The spatial extent of the methaniminium ion from energy bounds alone

The methaniminium ion, H₂CNH₂⁺, has the twofold axis z pointing from C to N, and its two ends twisted by τ from the planar (yz) form. It has C–H = 1.10 Å, C–N = 1.28 Å, N–H′ = 1.03 Å, ∠HCN = 120°, ∠H′NC = 122° and τ = 0°. Ĥ is the Coulomb Hamiltonian of 8 electrons (8 more are frozen) in 9 orbitals: 1b₂² 5a₁² 2b₂² 1b₁² of Hartree–Fock (RHF) in cc-pVDZ, and the lowest 5 of the 6 virtual combinations closest to the STO-3G space. Its rounded integrals define a finite-basis problem, not the continuum one. Energies are in mEh, with totals counted from E(RHF) = −94.394 Eh. The Fock levels are 1b₂ −1022 (48% on N), 5a₁ −963 (41% on C), 2b₂ −832, 1b₁ −777 (72% on N), 2b₁ −57 (72% on C), 3b₂ 239 (40% on H′), 6a₁ 246 (61% on H′), 7a₁ 310 (57% on H) and 4b₂ 506. Percentages are uncertified weights of orbitals on sets of like atoms and, below, of vectors in excitations i → a of the RHF determinant (only the largest are listed).

ψ is the lowest of 1408 ¹A₁ states (in C₂v), and A is the spatial extent, Σr² over the 8 active electrons, about the centre of nuclear charge (in a₀²). Operators are projected on these states. Enclose ⟨A⟩ in ψ from the concavity of the lowest energy of Ĥ + λA, using a sharp floor under the second level and these trial states, found anew at each λ in fixed orbitals: configuration interaction truncated by excitation rank. Bounds are rounded outwards. Widths are taken from the printed bounds; other table entries, intermediate steps and diagnostics use unrounded values.

As exceptions, the worked example's bounds on ⟨A⟩, its δ, each λ* and ratios quoted in the text come from the printed numbers. The Ritz bound U is rounded up, and Temple's L down.

Shell by shell, RHF gives 2×5.309 (1b₂) + 2×5.930 (5a₁) + 2×7.208 (2b₂) + 2×4.008 (1b₁) ≈ 44.91. A's spectrum lies between A₋ = 28.6 and A₊ = 84. With ψ as a trial state, the lowest ¹A₁ level of Ĥ + λ(A − 44.9) obeys E₀(λ) ≤ E₀(0) + λ(⟨A⟩ − 44.9). So ⟨A⟩ is enclosed by a Ritz bound U ≥ E₀(0) and Temple's L = E − σ²/(β − E) ≤ E₀(±λ), where E and σ are a trial state's mean energy and spread. β is the second level (at λ = 0, 85% 1b₁ → 2b₁) rounded down, and is proved by an untimed Cholesky factorization after lifting the lowest state. λ is in mEh per a₀².

CISDT (289 functions) has U = −61.9. At λ = 20, L = −78.45 − 61.672²/(364 + 78.45) ≈ −87.1, so ⟨A⟩ ≥ 44.9 + (−87.1 + 61.9)/20 ≈ 43.6. At λ = −20, L = −90.45 − 71.969²/(350 + 90.45) ≈ −102.3, so ⟨A⟩ ≤ 44.9 + (−61.9 + 102.3)/20 ≈ 47.0.
λ | E | σ | β | L | ⟨A⟩
−100 | −687.4 | 136 | −257 | −730.3 | ≤ 51.6
−50 | −222.7 | 71.5 | 216 | −234.5 | ≤ 48.4
−20 | −90.5 | 72.0 | 350 | −102.3 | ≤ 47.0
−10 | −70.4 | 73.3 | 371 | −82.6 | ≤ 47.0
−5 | −64.7 | 73.1 | 377 | −76.8 | ≤ 47.9
0 | −61.9 | 72.1 | 380 | −73.7 | –
5 | −61.9 | 70.3 | 380 | −73.2 | ≥ 42.6
10 | −64.7 | 68.0 | 377 | −75.3 | ≥ 43.5
20 | −78.4 | 61.7 | 364 | −87.1 | ≥ 43.6
50 | −179.5 | 46.9 | 265 | −184.5 | ≥ 42.4
100 | −515.6 | 76.3 | −70 | −528.7 | ≥ 40.2

Summed over excited states, the uncertified curvature −E₀″(0) is χ = 2×6.57²/1037 (40% 2b₂ → 4b₂) + 2×1.51²/1085 (32% 5a₁ 1b₁ → 2b₁ 6a₁) + 2×2.11²/1097 (29% 5a₁ 1b₁ → 2b₁ 6a₁) + 2×1.48²/1150 (66% 1b₂ → 4b₂) + … ≈ 0.112. If the uncertainty δ = U − L(0) = 11.8 and χ stayed constant, ±λ would give a width of 2δ/λ + χλ, which is least, 3.3, at λ* = √(23.6/0.112) ≈ 15. Of the actual 3.4, rounding aside, about 68% comes from curvature, 26% from the errors of L and the rest from the error of U. Upper bounds E cannot replace L: doing so at λ = ±0.2 would claim [45.1620, 45.1846], and miss the true 45.1895.

For each trial space, trying round λ in a range set by λ*, the excitation gap and A's spread, and with the width in units of 0.279, the distance from RHF's 44.910 to the uncertified true 45.189:
trial | dimension | ms each | δ | λ* | best λ tried | lower | upper | width
RHF | 1 | <0.1 | 260 | 68 | ±20 | A₋ | 63 | 120
CISD | 73 | 0.7 | 14 | 16 | ±10 | 43.0 | 47.5 | 16
CISDT | 289 | 7 | 12 | 15 | ±20 | 43.6 | 47.0 | 12
CISDTQ | 737 | 44 | 0.26 | 2.2 | ±2 | 44.95 | 45.44 | 1.8
CISDTQ5 | 1144 | 170 | 0.15 | 1.6 | ±2 | 45.00 | 45.38 | 1.4
CISDTQ56 | 1357 | 300 | 0.0010 | 0.13 | ±0.1 | 45.173 | 45.206 | 0.12

From CISDT to CISDTQ56, δ shrinks 12000-fold and the width 100-fold. The RHF value, 44.9096, is first excluded by CISDTQ, and CISDTQ56 proves that correlation in this space raises ⟨A⟩ by 0.263 to 0.297 a₀². Of the uncertified shift, 0.279, changes of occupation (chiefly 1b₂ −0.016, 2b₂ −0.019, 1b₁ −0.053, 2b₁ +0.053 and 3b₂ +0.015) supply 0.099. The other 0.180 is off-diagonal, A_pq times the density matrix, with its largest terms from 2b₂–4b₂ (2×3.93×0.0101 ≈ 0.079), 1b₁–2b₁ (2×0.350×0.0642 ≈ 0.045) and 5a₁–7a₁ (2×2.23×0.00749 ≈ 0.033).